Ten strictly correlated electrons in a harmonic dot

In the continuous plane, ten electrons have the angle-averaged density ρ of oscillator orbitals of unit length. By radial nodes and angular momentum, the occupations are 2 in (0, 0), 4 in (0, 1), 2 in (1, 0) and 2 in (0, 2). Pairs at distance d repel with w = 1/d. V is the least mean repulsion of any plan, a joint distribution of the 10 positions with density ρ.

Bounds on V are rounded outwards (lower ones down, upper ones up), and percentages come from the printed numbers unless stated otherwise.

A first bound uses only ∫r²ρ = 2·1 + 4·2 + 2·3 + 2·3 = 22. As Σ_{i<j} d² = 10Σ|r_i|² − |Σr_i|², the mean d² of the 45 pairs is at most (2/9)·22 ≈ 4.89, and since w is falling and convex in d², V is at least 45 times w at that d²: V ≥ 20.3.

Upper bounds. The mean number N(r) within r is 1, 2, … at r = 0.531, 0.788, 0.998, 1.18, 1.35, 1.51, 1.68, 1.88, 2.15. Cut ρ into 2000 thin annuli of equal weight, deal them into 200 equally likely configurations, optimize each one's angles and rotate it at random. Placing electrons at N(r) = t, 1 + t, 2 + t, … for 0 < t < 1 gives V ≤ 25.8455, the zigzag t, 2 − t, 2 + t, 4 − t, 4 + t, … gives 25.7724, and annealing the deal gives 25.7412 (5 s).

Lower bounds. Suppose w ≥ g = u(r) + u(r′) + Σ_{l≤L} K_l(r, r′) cos lθ at all radii and mutual angles θ, where each kernel K_l is positive semidefinite. Summed over all pairs and self-pairs, its term is a sum of squared multipole moments, which average at least those of ρ (zero for l > 0). So V ≥ 9∫ρu + ½∬ρρK₀ − ½Σ∫ρK_l(r, r). A semidefinite program finds g in 18 radial splines, and interval arithmetic checks it everywhere, lowering it slightly where needed. Gaps to the best plan are relative to its repulsion:
L | unknowns | V ≥ | gap | time | g at r = r′ = 1.3
0 | 171 | 18.5614 | 28% | 3 s | 0.385
1 | 342 | 23.3668 | 9.2% | 5 s | 0.540 + 0.219 cos θ
2 | 513 | 24.9551 | 3.1% | 5 s | 0.631 + 0.353 cos θ + 0.106 cos 2θ
3 | 684 | 25.5230 | 0.85% | 5 s | 0.687 + 0.436 cos θ + 0.168 cos 2θ + 0.052 cos 3θ
4 | 855 | 25.6813 | 0.23% | 7 s | 0.720 + 0.484 cos θ + 0.206 cos 2θ + 0.080 cos 3θ + 0.022 cos 4θ
6 | 1197 | 25.7111 | 0.12% | 10 s | 0.736 + 0.510 cos θ + 0.227 cos 2θ + 0.096 cos 3θ + 0.033 cos 4θ + 0.008 cos 5θ
8 | 1539 | 25.7117 | 0.11% | 20 s | 0.736 + 0.509 cos θ + 0.226 cos 2θ + 0.096 cos 3θ + 0.033 cos 4θ + 0.008 cos 5θ
Terms of g under 0.0005 in size are left out.

So 25.7117 ≤ V ≤ 25.7412. What follows is uncertified. In the best plan, multipole fluctuations account for 9% of the unrounded gap (l = 0), 6% (l = 1), 13% (l = 2), 7% (l = 3), 3% (l = 4) and 3% (l = 5). The rest is any other l, w − g on the plan's pairs, and discretization.

The bound's derivative approximates the Kantorovich potential v = δV/δρ; a trap −v would balance the repulsion. The last three columns are averages over the best plan, for an electron at r and for the count within r:
r | N(r) | ρ | v − v(2.6) | r² × outward force | distance to nearest neighbour | count's variance
0.23 | 0.21 | 1.2 | 4.14 | 0.03 | 1.0 | 0.16
0.4 | 0.60 | 1.1 | 4.00 | 0.16 | 1.0 | 0.24
0.69 | 1.59 | 0.93 | 3.62 | 0.75 | 1.0 | 0.30
0.91 | 2.56 | 0.84 | 3.24 | 1.58 | 1.0 | 0.31
1.1 | 3.54 | 0.80 | 2.86 | 2.64 | 1.1 | 0.25
1.3 | 4.70 | 0.74 | 2.42 | 3.84 | 1.1 | 0.92
1.4 | 5.31 | 0.70 | 2.19 | 4.47 | 1.1 | 0.29
1.6 | 6.52 | 0.58 | 1.74 | 5.64 | 1.2 | 0.37
1.8 | 7.61 | 0.44 | 1.32 | 6.55 | 1.2 | 0.55
2 | 8.50 | 0.30 | 0.928 | 7.35 | 1.4 | 0.25
2.3 | 9.37 | 0.14 | 0.420 | 8.10 | 1.5 | 0.24
2.6 | 9.78 | 0.052 | 0 | 8.54 | 1.7 | 0.17

How closely the rounded series for g follow w at r = r′ = 1.3 (rounded and not yet lowered, they can slightly exceed it):
θ | w | L = 1 | L = 2 | L = 4 | L = 8
15° | 2.947 | 0.752 | 1.064 | 1.433 | 1.510
30° | 1.486 | 0.730 | 0.990 | 1.231 | 1.266
45° | 1.005 | 0.695 | 0.881 | 0.984 | 0.989
60° | 0.769 | 0.650 | 0.755 | 0.768 | 0.769
75° | 0.632 | 0.597 | 0.631 | 0.621 | 0.628
90° | 0.544 | 0.540 | 0.525 | 0.536 | 0.543
105° | 0.485 | 0.483 | 0.448 | 0.484 | 0.485
120° | 0.444 | 0.431 | 0.402 | 0.444 | 0.444
150° | 0.398 | 0.350 | 0.378 | 0.393 | 0.399
180° | 0.385 | 0.321 | 0.384 | 0.384 | 0.382

Each program's dual is a relaxed pair distribution. In any plan 10 + 2⟨Σ_{i<j} cos lθ⟩ is a mean square, but these distributions need to keep it nonnegative only for l ≤ L:
l | L = 1 | L = 2 | L = 4 | L = 8 | plan
1 | 0.4 | 0.1 | 0.2 | 0.2 | 0.1
2 | −75 | 1.8 | 0.3 | 0.2 | 0.3
3 | 36 | −64 | 4 | 4 | 3
4 | 81 | 43 | 3.0 | 4 | 2.6
5 | −27 | 13 | −25 | 0.8 | 1.1
6 | −43 | 60 | 58 | 16 | 8

Some of the plan's configurations, as radii and angles from the outermost, with their repulsion before rounding:
2.4 at 0°, 2.1 at 138°, 1.8 at 285°, 1.8 at 213°, 1.2 at 40°, 1.2 at 95°, 1.0 at 331°, 0.96 at 167°, 0.84 at 250°, 0.16 at 63°: repulsion 25.5
2.7 at 0°, 2.1 at 148°, 1.8 at 287°, 1.7 at 219°, 1.4 at 44°, 1.3 at 100°, 1.1 at 339°, 0.88 at 171°, 0.73 at 258°, 0.28 at 61°: repulsion 25.3
2.6 at 0°, 1.9 at 132°, 1.7 at 72°, 1.6 at 223°, 1.5 at 274°, 1.1 at 325°, 1.1 at 175°, 0.97 at 25°, 0.66 at 105°, 0.37 at 255°: repulsion 25.8
2.3 at 0°, 2.0 at 116°, 1.7 at 265°, 1.5 at 60°, 1.5 at 213°, 1.3 at 164°, 1.2 at 313°, 0.81 at 11°, 0.62 at 105°, 0.44 at 245°: repulsion 26.1
2.1 at 0°, 1.9 at 107°, 1.8 at 259°, 1.5 at 208°, 1.4 at 56°, 1.4 at 158°, 1.3 at 308°, 0.71 at 4°, 0.58 at 110°, 0.50 at 245°: repulsion 26.2